Ground state of a quantum graph with one independent loop and four Dirichlet ends

The wires are AC, CD, FG, AO of length 1; AB, CF, DG, GH, BO, DO, FO of length 2; BE of length 4. On each, the Hamiltonian is −d²/dx². At an end marked O, ψ = 0. At the vertices A to H, ψ is continuous and its outgoing slopes add up to zero. Bound the lowest level λ₁.

Bounds are rounded outwards (lower ones down, upper ones up), and the tabulated energies are rounded up. Gaps come from the printed bounds.

The total length is 22, and cutting BE or GH would isolate a part from O, so rearrangement onto an interval with one free end gives λ₁ ≥ π²/1936 ≥ 0.00509.

The torsion function w solves −w″ = 1. Its vertex values, named after the vertices, obey Σ(own − neighbour's)/ℓ = Σℓ/2, summed over a vertex's wires, of lengths ℓ:

5A − B − 2C = 4
−2A + 5B − E = 16
−2A + 5C − 2D − F = 4
−2C + 4D − G = 5
−B + E = 8
−C + 4F − 2G = 5
−D − 2F + 4G − H = 5
−G + H = 2

So (A, B, C, D, E, F, G, H) = (3336, 5130, 4621, 4578, 9746, 4969, 6185, 7339)/577.

wire | ℓ | w, with x from the first end | maximum | ∫w | ∫w²
AB | 2 | 3336/577 + 1474x/577 − x²/2 | 8.891 at B | 15.339 | 119.30
AC | 1 | 3336/577 + 3147x/1154 − x²/2 | 8.009 at C | 6.978 | 49.11
BE | 4 | 5130/577 + 4x − x²/2 | 16.89 at E | 56.897 | 832.06
CD | 1 | 4621/577 + 491x/1154 − x²/2 | 8.099 at x = 491/1154 | 8.055 | 64.88
CF | 2 | 4621/577 + 751x/577 − x²/2 | 8.856 at x = 751/577 | 17.287 | 149.53
DG | 2 | 4578/577 + 2761x/1154 − x²/2 | 10.72 at G | 19.320 | 187.97
FG | 1 | 4969/577 + 3009x/1154 − x²/2 | 10.72 at G | 9.749 | 95.41
GH | 2 | 6185/577 + 2x − x²/2 | 12.72 at H | 24.105 | 291.24
AO | 1 | 3336/577 − 6095x/1154 − x²/2 | 5.782 at A | 2.974 | 11.63
BO | 2 | 5130/577 − 1988x/577 − x²/2 | 8.891 at B | 9.557 | 58.89
DO | 2 | 4578/577 − 1712x/577 − x²/2 | 7.934 at D | 8.601 | 47.52
FO | 2 | 4969/577 − 3815x/1154 − x²/2 | 8.612 at F | 9.278 | 55.45

For a positive function, the least value of −w″/w is a lower bound (Barta), so λ₁ ≥ 1/max w ≥ 0.05920. As a trial state, w gives λ₁ ≤ ∫w/∫w² ≈ 188.14/1963.0, at most 0.09585.

Grounding one more vertex (ψ = 0 there) gives a lowest level of at most λ₂. The new torsion function peaks at 14 for A, 439/37 for B, 136/9 for C, 15.83 for D, 12.36 for E, 16.03 for F, 16.06 for G and 16.48 for H. With B grounded it has A = 126/37, C = 241/37, D = 258/37, E = 8, F = 289/37, G = 365/37, H = 439/37 and peaks at H, so Barta gives λ₂ ≥ 0.0842.

With more digits, the energy of w is 188.141/1963.00 ≈ 0.095844, and its variance is 22/1963.00 − 0.095844² ≈ 0.002021. Temple's inequality needs λ₂ above that energy, so 0.0842 is of no use with w. Each further step solves −v″ = w and replaces w by v. The table gives its energy and variance, and Temple's bound both with λ₂ ≥ 0.0842 and with λ₂ ≥ 0.123, which an exact count of levels proves.

step | upper | variance | lower, with 0.0842 | with 0.123 | smaller gap/upper | time so far
1 | 0.09585 | 0.002021 | no bound | 0.02141 | 78% | <1 ms
2 | 0.08977 | 0.0001863 | no bound | 0.08416 | 6.2% | 2 ms
3 | 0.08740 | 8.60×10⁻⁵ | no bound | 0.08498 | 2.8% | 3 ms
4 | 0.086195 | 4.3×10⁻⁵ | no bound | 0.08502 | 1.4% | 5 ms

With the bound on λ₂ at 1.43 times the last energy, this converges slowly. On a wire of length ℓ, a solution of energy k² is fixed by its end values, which allows an exact count. The number of levels below k² is Σ⌊kℓ/π⌋ plus the number of negative Gaussian pivots of the vertex matrix with diagonal Σ cot kℓ and off-diagonals −1/sin kℓ.

Here every kℓ is below π, so only the pivots count.

k | pivots, A to H | count
0.2916 | 8.18, 3.06, 6.50, 4.50, 0.024, 5.17, 2.18, 0.0033 | 0
0.2917 | 8.18, 3.05, 6.50, 4.50, 0.024, 5.15, 2.16, −0.013 | 1

The count alone gives 0.085030 ≤ λ₁ ≤ 0.085089.